Two electrons around a nucleus of mass 1: for which nuclear charges is there provably no bound state?

Electrons 1 and 2 move around a nucleus of mass 1, particle 3, whose charge Z > 0 need not be whole. Masses are in units of the electron's. The distances of 1 and 2 from the nucleus are a and b, and from each other u. ∇ acts on the coordinates of all three, and the centre of mass is at rest. E is the bottom of the spectrum. In units of 1/Z bohr and Z² hartree, with λ = 1/Z,
  H = −∇²/2 + V, with V = −1/a − 1/b + λ/u.
With electron 2 in its lowest orbital and electron 1 far away, the energy is E₀ = −1/4, so E ≤ E₀. The task is to prove that E = E₀, so that nothing lies below this threshold, for as small a λ as possible, and without a basis set. A bisection with variational calculations finds E < E₀ up to λ = 1.08 (computed), so no proof can reach that.

The configurations are |a − b| ≤ u ≤ a + b. The cosines of the triangle's angles at 1, 2 and 3 are c₁ = (a² + u² − b²)/(2au), c₂ = (b² + u² − a²)/(2bu) and c = (a² + b² − u²)/(2ab). If E < E₀, the lowest state is unique and has no nodes, so it is a function of a, b and u that is symmetric in a and b. With Δ = ∇²,
  |∇a|² = 2, |∇b|² = 2, |∇u|² = 2, ∇a·∇b = c, ∇a·∇u = c₁, ∇b·∇u = c₂, Δa = 4/a, Δb = 4/b, Δu = 4/u.

The local energy of φ = exp(−S₀ − S) is
  W = Hφ/φ = V + Δ(S₀ + S)/2 − |∇(S₀ + S)|²/2.
For any state ψ of this form, integration by parts gives ⟨ψ|H − W|ψ⟩ = ∫|∇ψ − ψ∇φ/φ|²/2 ≥ 0, so E ≥ inf W (Barta's inequality), and φ need not be normalizable. Here S must be finite inside the region. It may have cusps, but no kink across a surface, which would add a delta function to W. There is nothing to spare far away, so as a → ∞, φ must decay in b exactly as the orbital does, as exp(−b/2). So fix S₀ = ab/(2(a + b)), which does that for either electron, and allow only terms in S that do not disturb it. Write
  u(W − E₀) = M + λ,
where M does not depend on λ. Then E = E₀ whenever λ ≥ −inf M. M is concave in the coefficients of S, so optimizing them is a convex problem with one constraint for each configuration, and only a few constraints are active. Adding a multiple of f to S changes M at the rate u(Δf/2 − ∇(S₀ + S)·∇f). It can raise the best bound by at most its coefficient times the sum of these rates, weighted by the active constraints' Lagrange multipliers. Limits are for ε → 0⁺. Where M diverges, the constraint is that its leading coefficient is not negative, and the rates are those of that coefficient. The rates use the printed coefficients. Multipliers and optimized values are only computed. The multipliers add up to 1, apart from those where M diverges, and negligible ones are left out. “Proved” means that M ≥ the bound, with its denominators cleared, was verified rigorously for all configurations by Bernstein subdivision. Proved bounds on M are rounded down, and the final limit on Z is rounded to the safe side.

With S = 0,
  M = −u/a − u/b + u/4 + u(2a⁴ + a³b + ab³ − abu² + 2b⁴)/(2ab(a + b)³) − u(2a⁴ + a³b + ab³ − abu² + 2b⁴)/(8(a + b)⁴).
Start with S = α ln(5 + a + b).
With α = 0.9, M ≥ −2.67 is proved, which covers λ ≥ 2.67.
At the optimum, the active constraint is:
  (1) a = 1/ε + 1.33, b = 1.33, u = 1/ε (particle 1 far away, in line on the same side of 3): M → α/266 − 2.67, multiplier 1

Each new term comes from a scan of simple ones, whose constants, like that in the starting S, are sized from a computed bound state of a related system. Every candidate in turn is added, with all the coefficients roughly optimized, and one is picked by how much it narrows the gap to λ = 1.08, with a penalty for a long Δf. The other candidates shown are sampled afterwards, favouring those that gain, but leaving out any that beat it or nearly tie. Pairs of the candidates shown are tried too, though some may be skipped. A pair is kept only if it looks clearly better than those tried that include the term picked and have no tiny coefficient. The search also tries dropping a term that it added earlier, or changing any constant in it. These tries are reported only when they are adopted.

Round 1. About 30 candidates are tried for a term βf, including these:
  f = ln(10 + a + b), Δf = 4/(a(10 + a + b)) + 4/(b(10 + a + b)) − 2(2 + c)/(10 + a + b)².
  f = ln(20 + u), Δf = 4/(u(20 + u)) − 2/(20 + u)².
  f = u/(10 + a + b), Δf = 4/(u(10 + a + b)) − 2(c₁ + c₂)/(10 + a + b)² − 4u/(a(10 + a + b)²) − 4u/(b(10 + a + b)²) + 4u(2 + c)/(10 + a + b)³.
  f = ab/(2 + a + b)², Δf = 4a/(b(2 + a + b)²) + 4b/(a(2 + a + b)²) + 2c/(2 + a + b)² − 4a(4 + c)/(2 + a + b)³ − 4b(4 + c)/(2 + a + b)³ + 12ab(2 + c)/(2 + a + b)⁴.
  f = 1/(10 + a + b), Δf = −4/(a(10 + a + b)²) − 4/(b(10 + a + b)²) + 4(2 + c)/(10 + a + b)³.
With all the coefficients optimized again:
  f | rate at (1) | best β | bound
  ln(10 + a + b) | 0.0038 | no gain (meaning under about 1% of what is left to gain)
  ln(20 + u) | 0.5 | 1.8 | −2.05
  u/(10 + a + b) | 0.50 | 1.4 | −2.08
  ab/(2 + a + b)² | 0.50 | 1.1 | −2.42
  1/(10 + a + b) | 0 | no gain
Keep ln(20 + u), so that S = α ln(5 + a + b) + β ln(20 + u).
With β = 2 and α = 2, M ≥ −2.09 is proved, which covers λ ≥ 2.09.
At the optimum, the active constraints are:
  (1) a = 56.43, b = 1.73, u = 55.34 (50° apart as seen from 3): multiplier 0.73
  (2) a = 1/ε + 1.85, b = 1.85, u = 1/ε + 3.7 (particle 1 far away, in line on opposite sides of 3): M → 43α/74 − β/2 − 43/20, multiplier 0.27

Round 2. About 30 candidates are tried for a term γf, including these:
  f = a²b²/(2 + a + b)³, Δf = 12a²/(2 + a + b)³ + 12b²/(2 + a + b)³ + 8abc/(2 + a + b)³ − 12a²b(3 + c)/(2 + a + b)⁴ − 12ab²(3 + c)/(2 + a + b)⁴ + 24a²b²(2 + c)/(2 + a + b)⁵.
  f = u/(20 + a + b), Δf = 4/(u(20 + a + b)) − 2(c₁ + c₂)/(20 + a + b)² − 4u/(a(20 + a + b)²) − 4u/(b(20 + a + b)²) + 4u(2 + c)/(20 + a + b)³.
  f = ln(5 + u), Δf = 4/(u(5 + u)) − 2/(5 + u)².
  f = (a − b)²/((10 + a + b)(10 + u)).
  f = u/(2 + a + b), Δf = 4/(u(2 + a + b)) − 2(c₁ + c₂)/(2 + a + b)² − 4u/(a(2 + a + b)²) − 4u/(b(2 + a + b)²) + 4u(2 + c)/(2 + a + b)³.
With all the coefficients optimized again:
  f | rates at (1), (2) | weighted sum | best γ | bound
  a²b²/(2 + a + b)³ | 1.7, 2.3 | 1.9 | 0.37 | −1.74
  u/(20 + a + b) | 0.331, −1.08 | −0.050 | no gain
  ln(5 + u) | 0.226, −0.5 | 0.030 | 0.48 | −2.04
  (a − b)²/((10 + a + b)(10 + u)) | −0.67, 0.76 | −0.28 | −0.23 | −2.00
  u/(2 + a + b) | 0.504, −1.08 | 0.076 | 0.77 | −2.02
Keep a²b²/(2 + a + b)³, so that S = α ln(5 + a + b) + β ln(20 + u) + γa²b²/(2 + a + b)³.
With γ = 0.4, β = 1.8 and α = 1.8, M ≥ −1.77 is proved, which covers λ ≥ 1.77.
At the optimum, the active constraints are:
  (1) a = 2.4, b = 2.4, u = 4.8 (in line on opposite sides of 3): multiplier 0.58
  (2) a = 36.06, b = 2.56, u = 34.73 (57° apart as seen from 3): multiplier 0.42

Round 3. About 25 candidates are tried for a term δf, including these:
  f = (a − b)²/((2 + a + b)(2 + u)).
  f = ln(2 + u), Δf = 4/(u(2 + u)) − 2/(2 + u)².
  f = 1/(10 + a + b).
  f = ab/(2 + a + b)².
  f = ln(30 + a + b + u), Δf = 4/(a(30 + a + b + u)) + 4/(b(30 + a + b + u)) + 4/(u(30 + a + b + u)) − 2(3 + c + c₁ + c₂)/(30 + a + b + u)².
With all the coefficients optimized again:
  f | rates at (1), (2) | weighted sum | best δ | bound
  (a − b)²/((2 + a + b)(2 + u)) | 0.62, 0.23 | 0.46 | 0.29 | −1.66
  ln(2 + u) | −0.37, 0.17 | −0.14 | −0.66 | −1.69
  1/(10 + a + b) | −0.016, 0.010 | −0.0051 | −46 | −1.64
  ab/(2 + a + b)² | −0.11, −0.23 | −0.16 | −1.8 | −1.53
  ln(30 + a + b + u) | 0.047, −0.14 | −0.032 | −5.1 | −1.65
Keep ab/(2 + a + b)², so that S = α ln(5 + a + b) + β ln(20 + u) + γa²b²/(2 + a + b)³ + δab/(2 + a + b)².
With δ = −1.7, γ = 0.5, β = 2 and α = 2, M ≥ −1.54 is proved, which covers λ ≥ 1.54.
At the optimum, the active constraints are:
  (1) a = 13.62, b = 1.52, u = 12.9 (59° apart as seen from 3): multiplier 0.72
  (2) a = 2.725, b = 2.525, u = 5.25 (in line on opposite sides of 3): multiplier 0.28
  (3) a = 1/ε² + 1/ε, b = 1/ε, u = 1/ε² (both far away, in line on the same side of 3): εM → 1 − 2γ, multiplier 0.3

Round 4. About 25 candidates are tried for a term ηf, including these:
  f = (a − b)²/((2 + a + b)(2 + u)).
  f = (a − b)²/((20 + a + b)(20 + u)).
  f = a²b²/(10 + a + b)⁴, Δf = 12a²/(10 + a + b)⁴ + 12b²/(10 + a + b)⁴ + 8abc/(10 + a + b)⁴ − 16a²b(3 + c)/(10 + a + b)⁵ − 16ab²(3 + c)/(10 + a + b)⁵ + 40a²b²(2 + c)/(10 + a + b)⁶.
  f = a²b²/(20 + a + b)³, Δf = 12a²/(20 + a + b)³ + 12b²/(20 + a + b)³ + 8abc/(20 + a + b)³ − 12a²b(3 + c)/(20 + a + b)⁴ − 12ab²(3 + c)/(20 + a + b)⁴ + 24a²b²(2 + c)/(20 + a + b)⁵.
  f = 1/(10 + a + b + u), Δf = −4/(a(10 + a + b + u)²) − 4/(b(10 + a + b + u)²) − 4/(u(10 + a + b + u)²) + 4(3 + c + c₁ + c₂)/(10 + a + b + u)³.
  f = u/(10 + a + b).
  f = ln(5 + a + b + u), Δf = 4/(a(5 + a + b + u)) + 4/(b(5 + a + b + u)) + 4/(u(5 + a + b + u)) − 2(3 + c + c₁ + c₂)/(5 + a + b + u)².
With all the coefficients optimized again:
  f | rates at (1), (2), (3) | weighted sum | best η | bound
  (a − b)²/((2 + a + b)(2 + u)) | −0.64, 0.60, 0 | −0.29 | −0.71 | −1.42
  (a − b)²/((20 + a + b)(20 + u)) | −0.16, 0.049, 0 | −0.10 | −0.12 | −1.52
  a²b²/(10 + a + b)⁴ | 0.012, 0.00025, 0 | 0.0087 | 22 | −1.45
  a²b²/(20 + a + b)³ | 0.13, 0.0048, −2 | −0.51 | −0.21 | −1.47
  1/(10 + a + b + u) | 0.0014, 0.00092, 0 | 0.0013 | 11 | −1.52
  u/(10 + a + b) | 0.13, −0.26, 0 | 0.021 | 0.53 | −1.53
  ln(5 + a + b + u) | −0.024, 0.020, 0 | −0.012 | −0.71 | −1.53
Keep (a − b)²/((2 + a + b)(2 + u)), so that S = α ln(5 + a + b) + β ln(20 + u) + γa²b²/(2 + a + b)³ + δab/(2 + a + b)² + η(a − b)²/((2 + a + b)(2 + u)).
With η = −0.7, δ = −4.35, γ = 0.5, β = 0.8 and α = 2.51, M ≥ −1.43 is proved, which covers λ ≥ 1.43.
At the optimum, the active constraints are:
  (1) a = 15.55, b = 2.35, u = 15.06 (74° apart as seen from 3): multiplier 0.8396
  (2) a = 1, b = 1, u = 2 (in line on opposite sides of 3): multiplier 0.16
  (3) a = 1/ε + 100, b = 100, u = 1/ε (particle 1 far away, in line on the same side of 3): M → −1.48α + 0.5β − 194γ − 0.98δ + 1.94η + 96, multiplier 0.0004
  (4) a = 5 + ε, b = ε, u = 5 (particle 2 at 3, in line on the same side of 3): εM → α + 50δ/49 − 950η/343, multiplier 0.12

Round 5. About 25 candidates are tried for a term ζf, including these:
  f = a²b²/(20 + a + b)³.
  f = ab/(10 + a + b)², Δf = 4a/(b(10 + a + b)²) + 4b/(a(10 + a + b)²) + 2c/(10 + a + b)² − 4a(4 + c)/(10 + a + b)³ − 4b(4 + c)/(10 + a + b)³ + 12ab(2 + c)/(10 + a + b)⁴.
  f = ln(2 + a + b), Δf = 4/(a(2 + a + b)) + 4/(b(2 + a + b)) − 2(2 + c)/(2 + a + b)².
  f = 1/(10 + a + b + u).
  f = u/(10 + a + b).
  f = 1/(5 + a + b + u), Δf = −4/(a(5 + a + b + u)²) − 4/(b(5 + a + b + u)²) − 4/(u(5 + a + b + u)²) + 4(3 + c + c₁ + c₂)/(5 + a + b + u)³.
With all the coefficients optimized again:
  f | rates at (1), (2), (3), (4) | weighted sum | best ζ | bound
  a²b²/(20 + a + b)³ | 0.044, 0.0010, −190, 0 | −0.039 | no gain
  ab/(10 + a + b)² | −0.074, 0.019, −0.98, 0.22 | −0.033 | −0.37 | −1.41
  ln(2 + a + b) | −0.38, 1.5, −1.5, 1.4 | 0.088 | 0.70 | −1.38
  1/(10 + a + b + u) | 0.0046, −0.029, 0, −0.025 | −0.0038 | −9.4 | −1.40
  u/(10 + a + b) | 0.15, −0.077, 2.0, −0.22 | 0.088 | 0.42 | −1.39
  1/(5 + a + b + u) | 0.0061, −0.063, 0, −0.044 | −0.010 | −4.2 | −1.40
Keep ln(2 + a + b), so that S = α ln(5 + a + b) + β ln(20 + u) + γa²b²/(2 + a + b)³ + δab/(2 + a + b)² + η(a − b)²/((2 + a + b)(2 + u)) + ζ ln(2 + a + b).
With ζ = 0.7, η = −1, δ = −5.3, γ = 0.5, β = −0.1 and α = 1.7, M ≥ −1.4 is proved, which covers λ ≥ 1.4.
The search went further, but those steps are left out, as each gained little or was not proved.

In all, S = 1.7 ln(5 + a + b) − 0.1 ln(20 + u) + 0.5a²b²/(2 + a + b)³ − 5.3ab/(2 + a + b)² − (a − b)²/((2 + a + b)(2 + u)) + 0.7 ln(2 + a + b)
proves that no such state lies below the threshold if Z ≤ 0.714.